An off-centre donor in a parabolic dot and a magnetic field

The confinement has ω_x = 1, ω_y = 1 and ω_z = 1, and B = 1 lies along z. In effective atomic units and without spin, H = ½(p + A)² + ½x² + ½y² + ½(z − 2)² − 1/r, with A = (−½y, ½x, 0). Enclose E, the lowest level with L_z = m = −1, in the 3D continuum.

Bounds, including intermediate ones, are rounded outwards (lower ones down, upper ones up). Gaps and percentages come from the printed numbers.

In this sector H = H₀ − 1/r with H₀ = ½p² + 0.625ρ² + ½z² − 2z + 1.5, where ρ² = x² + y². Its transverse frequency is 1.118. Its spectrum in the sector starts at E₀ = 2·1.118 + 0.5·1 − 0.5 ≈ 2.236.

Dropping the harmonic terms leaves the Coulomb level n = 2, so E ≥ −1/8 − 0.5. By the diamagnetic inequality, 0.275(p + A)² − 1/r ≥ −0.5/0.55. The rest of H is at least 1.5255, so E ≥ 0.6164. The tangent 0.625ρ² ≥ 1.0473 − 0.43875/ρ² turns |m| = 1 into 0.35 and n into 1.35, so dropping the well in z, E ≥ 0.2729. Giving 0.135p² to the attraction puts its level n = 2 at −0.125/0.27. Then H₀ − 0.135p² starts at 2.73607·√0.73 − 0.5 ≥ 1.8376. Together, E ≥ 1.3746. From above, the trial function r e^(−λr) with nℓ = 2p has ⟨H⟩ = 0.5λ² − 0.5λ + 1.5 + 4.5/λ², and λ = 1.9 gives E ≤ 3.6016.

To prove E ≥ ε, show that H − ε has no negative eigenvalue. For a share t of the kinetic energy, write H − ε = [t(p² + λ²)/2 − 1/r] + W. The bracket is diagonal in the Sturmians, which are Coulomb functions with the common exponent λ and ⟨1/r⟩ = 1. Its entries are tλn − 1, with n = radial nodes + ℓ + 1, so only the first few are negative. If W ≥ 0, then W ≥ WP(PWP)⁻¹PW for any projector P (Aronszajn), and with P on a few Sturmians that leaves a finite matrix. For one function φ, with w = ⟨s, Wφ⟩ on each Sturmian s, the determinant changes sign, so that one negative eigenvalue is lifted, if ⟨φ, Wφ⟩ + Σw²/(tλn − 1) < 0. Sturmians left out of a table have w = 0.

Take t = 0.17, λ = 2.2 and ε = 1.58. Then H₀ − 0.085p² starts at 2.73607·√0.83 − 0.5 ≥ 1.9926. That is at least ε + tλ²/2 = 1.9914, so W ≥ 0. For the single Sturmian φ with nℓ = 2p,
  Wφ = [3.652/r − 2.5 + 0.625ρ² + ½z² − 2z]φ.
The table has each operator's element between s and φ at λ = 1. By scaling, w is their sum with the weights −2.5/2.2 ≈ −1.1364, 0.625/2.2³ ≈ 0.058696, 0.5/2.2³ ≈ 0.046957 and −2/2.2² ≈ −0.41322, plus 3.652 for s = φ.
s (nℓ) | overlap | ρ² | z² | z | w | tλn − 1 | w²/(tλn − 1)
2p | 2 | 12 | 3 | 0 | 2.224 | −0.252 | −19.63
3p | −1 | −18 | −9/2 | 0 | −0.1314 | 0.122 | 0.1415
3d | 0 | 0 | 0 | 3 | −1.240 | 0.122 | 12.60
4p | 0 | 18√10/5 | 9√10/10 | 0 | 0.8018 | 0.496 | 1.296
4d | 0 | 0 | 0 | −√6/2 | 0.5061 | 0.496 | 0.5164
4f | 0 | −8√15/5 | 8√15/5 | 0 | −0.07274 | 0.496 | 0.011
5p | 0 | −6√5/5 | −3√5/10 | 0 | −0.1890 | 0.87 | 0.04106
5f | 0 | 2√30/5 | −2√30/5 | 0 | 0.02572 | 0.87 | 7.6e-4
The last column and ⟨φ, Wφ⟩ = 2.224 add up to −2.8 < 0. That lifts the bracket's only negative entry, so E ≥ 1.58.

Now P takes all Sturmians with n ≤ N. The upper bound is Rayleigh–Ritz's in the same shells, with its own λ, and both are checked in interval arithmetic.
N | functions | λ | t | lower | upper | gap/binding | seconds, given λ
2 | 1 | 2.2 | 0.17 | 1.58 | 3.7 | 4.5 | 0.01
3 | 3 | 2.4 | 0.128 | 1.686 | 2.67 | 2.1 | 0.01
4 | 6 | 2.6 | 0.106 | 1.728 | 2.21 | 1.0 | 0.01
6 | 15 | 2.6 | 0.099 | 1.7624 | 1.856 | 0.20 | 0.01
8 | 28 | 3 | 0.0793 | 1.7684 | 1.782 | 0.029 | 0.02
11 | 55 | 3 | 0.07911 | 1.769591 | 1.77006 | 0.0010 | 0.04
15 | 105 | 4 | 0.04969 | 1.769625 | 1.7696485 | 5.0e-5 | 0.09
21 | 210 | 5 | 0.033 | 1.769646201 | 1.769646228 | 5.8e-8 | 0.07
With E₀ ≈ 2.2360679775, the binding energy obeys 0.466421749 ≤ E₀ − E ≤ 0.466421777, and relative gaps use its lower end. The earlier lower bounds fall short of the best upper one by 513% (free atom), 247% (diamagnetic inequality), 321% (tangent), 85% (shared kinetic energy) and 41% (one-function projection).

Keeping only the lowest angular momenta, at N = 15 and the same λ, with t searched afresh:
max ℓ | its weight in ψ at N = 21 (uncertified) | lower | upper
1 | 0.2312 | 1.43 | 3.5
2 | 0.3551 | 1.62 | 2.54
3 | 0.2479 | 1.726 | 2.11
4 | 0.1130 | 1.758 | 1.91
5 | 0.0388 | 1.7672 | 1.817

The best Ritz function's moments (uncertified), with the first trial's in brackets, are ⟨1/r⟩ ≈ 0.489 (0.950), ⟨ρ²⟩ ≈ 1.71 (1.66), ⟨z²⟩ ≈ 3.79 (0.416) and ⟨z⟩ ≈ 1.81 (0).

Other levels, bounded the same way:
sector | level | lower | upper | level − E ≥ | ≤
m = 0 | 1 | 1.05507 | 1.05509 | −0.71458 | −0.71455
m = −2 | 1 | 2.43524 | 2.43527 | 0.66559 | 0.66563
m = −3 | 1 | 3.08638 | 3.08643 | 1.31673 | 1.31679

Varying the offset, which leaves E₀ the same:
offset | binding at least | at most
0.2 | 0.81921 | 0.81922
1.2 | 0.64794 | 0.64795
2 | 0.46642 | 0.46643
2.6 | 0.36993 | 0.36994